An exciton moving across a magnetic field

An electron and a hole with mass ratio m_h/m_e = 7 have pseudomomentum K = 2 across a field B = 1, which puts their guiding centres K/B = 2 apart. In units with reduced mass and Coulomb coupling 1, their relative motion has H = ½(p + A)² + (7/128)(x − 2)² + (7/128)y² − 1/r, with A = (−0.375y, 0.375x, 0). Enclose E, the lowest level with even parity under z → −z, in the 3D continuum.

Bounds, including intermediate ones, are rounded outwards (lower ones down, upper ones up). Gaps and percentages come from the printed numbers.

Expanded, H = H₀ − 1/r with H₀ = ½p² + 0.125ρ² − (7/32)x + 0.375L_z + 7/32, where ρ² = x² + y². Its normal modes have Ω⁴ − 0.78125Ω² + 0.01196 = 0, or Ω = 0.125 and 0.875, and motion along z is free. So its spectrum in the sector starts at E₀ = 0.5.

By the diamagnetic inequality, 0.445(p + A)² − 1/r ≥ −0.5/0.89. The rest of H is at least 0.1171, so E ≥ −0.4447. Giving 0.16p² to the attraction puts its level n = 1 at −0.5/0.32. Then H₀ − 0.16p² has Ω⁴ − 0.62125Ω² + 8.629e-4 = 0, or Ω = 0.037311 and 0.78731; and a classical minimum of −63/188, so it's at least 0.0772. Together, E ≥ −1.4853. From above, the trial function e^(−λr) with nℓ, m = 1s, 0 has ⟨H⟩ = 0.5λ² − λ + 7/32 + 0.25/λ², and λ = 1.3 gives E ≤ −0.0883.

To prove E ≥ ε, show that H − ε has no negative eigenvalue. For a share t of the kinetic energy, write H − ε = [t(p² + λ²)/2 − 1/r] + W. The bracket is diagonal in the Sturmians, which are Coulomb functions with the common exponent λ and ⟨1/r⟩ = 1. Its entries are tλn − 1, with n = radial nodes + ℓ + 1, so only the first few are negative. If W ≥ 0, then W ≥ WP(PWP)⁻¹PW for any projector P (Aronszajn), and with P on a few Sturmians that leaves a finite matrix. For one function φ, with w = ⟨s, Wφ⟩ on each Sturmian s, the determinant changes sign, so that one negative eigenvalue is lifted, if ⟨φ, Wφ⟩ + Σw²/(tλn − 1) < 0. Sturmians left out of a table have w = 0.

Take t = 0.32, λ = 1.8 and ε = −0.47. Then H₀ − 0.16p² has Ω⁴ − 0.62125Ω² + 8.629e-4 = 0, or Ω = 0.037311 and 0.78731; and a classical minimum of −63/188, so it's at least 0.077204. That is at least ε + tλ²/2 = 0.0484, so W ≥ 0. For the single Sturmian φ with nℓ, m = 1s, 0, which L_z annihilates,
  Wφ = [1.224/r − 0.93125 + 0.125ρ² − (7/32)x]φ.
The table has each operator's element between s and φ at λ = 1. By scaling, w is their sum with the weights −0.93125/1.8 ≈ −0.51736, 0.125/1.8³ ≈ 0.021433 and −0.21875/1.8² ≈ −0.067515, plus 1.224 for s = φ.
s (nℓ, m) | overlap | ρ² | x | w | tλn − 1 | w²/(tλn − 1)
1s, 0 | 1 | 2 | 0 | 0.7495 | −0.424 | −1.325
2s, 0 | −√2/2 | −3√2 | 0 | 0.2749 | 0.152 | 0.4972
2p, 1 | 0 | 0 | −1 | 0.06752 | 0.152 | 0.02999
2p, −1 | 0 | 0 | 1 | −0.06752 | 0.152 | 0.02999
3s, 0 | 0 | 2√3 | 0 | 0.07425 | 0.728 | 0.007573
3p, 1 | 0 | 0 | 1/2 | −0.03376 | 0.728 | 0.0016
3p, −1 | 0 | 0 | −1/2 | 0.03376 | 0.728 | 0.0016
3d, 0 | 0 | −√6 | 0 | −0.05250 | 0.728 | 0.0038
4s, 0 | 0 | −1 | 0 | −0.02143 | 1.304 | 3.5e-4
4d, 0 | 0 | 1 | 0 | 0.02143 | 1.304 | 3.5e-4
The last column and ⟨φ, Wφ⟩ = 0.7495 add up to −0.0030 < 0. That lifts the bracket's only negative entry, so E ≥ −0.47.

Now P takes all Sturmians with n ≤ N. The upper bound is Rayleigh–Ritz's in the same shells, with its own λ, and both are checked in interval arithmetic.
N | functions | λ | t | lower | upper | gap/binding | seconds, given λ
1 | 1 | 1.7 | 0.33 | −0.46 | −0.088 | 0.57 | 0.04
2 | 4 | 1.8 | 0.27 | −0.210 | −0.129 | 0.12 | 0.03
3 | 10 | 2 | 0.23 | −0.167 | −0.1442 | 0.035 | 0.03
5 | 35 | 2 | 0.22 | −0.1510 | −0.14938 | 0.0025 | 0.05
7 | 84 | 2 | 0.22 | −0.149952 | −0.149819 | 2.0e-4 | 0.06
10 | 220 | 2.5 | 0.169 | −0.1498606 | −0.1498558 | 7.4e-6 | 0.7
14 | 560 | 2.5 | 0.16 | −0.149857317 | −0.149857221 | 1.5e-7 | 2
The binding energy obeys 0.649857221 ≤ E₀ − E ≤ 0.649857317, and relative gaps use its lower end. The earlier lower bounds fall short of the best upper one by 45% (diamagnetic inequality), 205% (shared kinetic energy) and 49% (one-function projection).

Perturbation theory from −1/2 adds 0.46875 at first order, and −43/192 (ℓ = 0), −0.1077 (ℓ = 1) and −5/96 (ℓ = 2) at second order. Its total, −0.415, is below the best lower bound by 41% of the binding energy.

Keeping only the lowest angular momenta, at N = 7 and the same λ, with t searched afresh:
max ℓ | its weight in ψ at N = 14 (uncertified) | lower | upper
0 | 0.9266 | −0.32 | −0.105
1 | 0.0617 | −0.170 | −0.1408
2 | 0.0094 | −0.1534 | −0.1476
3 | 0.0019 | −0.15056 | −0.14935
4 | 3.3e-4 | −0.15013 | −0.14967

The best Ritz function's moments (uncertified), with the first trial's in brackets, are ⟨1/r⟩ ≈ 1.12 (1.30), ⟨x²⟩ ≈ 0.780 (0.592), ⟨y²⟩ ≈ 0.558 (0.592), ⟨z²⟩ ≈ 0.839 (0.592), ⟨x⟩ ≈ 0.371 (0) and ⟨L_z⟩ ≈ −0.0575 (0).

Other levels, bounded the same way:
sector | level | lower | upper | level − E ≥ | ≤
odd in z | 1 | 0.2985 | 0.3043 | 0.4483 | 0.4542

Varying K/B, which leaves E₀ the same:
K/B | binding at least | at most
0.2 | 0.82932 | 0.82935
1.2 | 0.76522 | 0.76527
2 | 0.64985 | 0.64986
2.6 | 0.52904 | 0.52905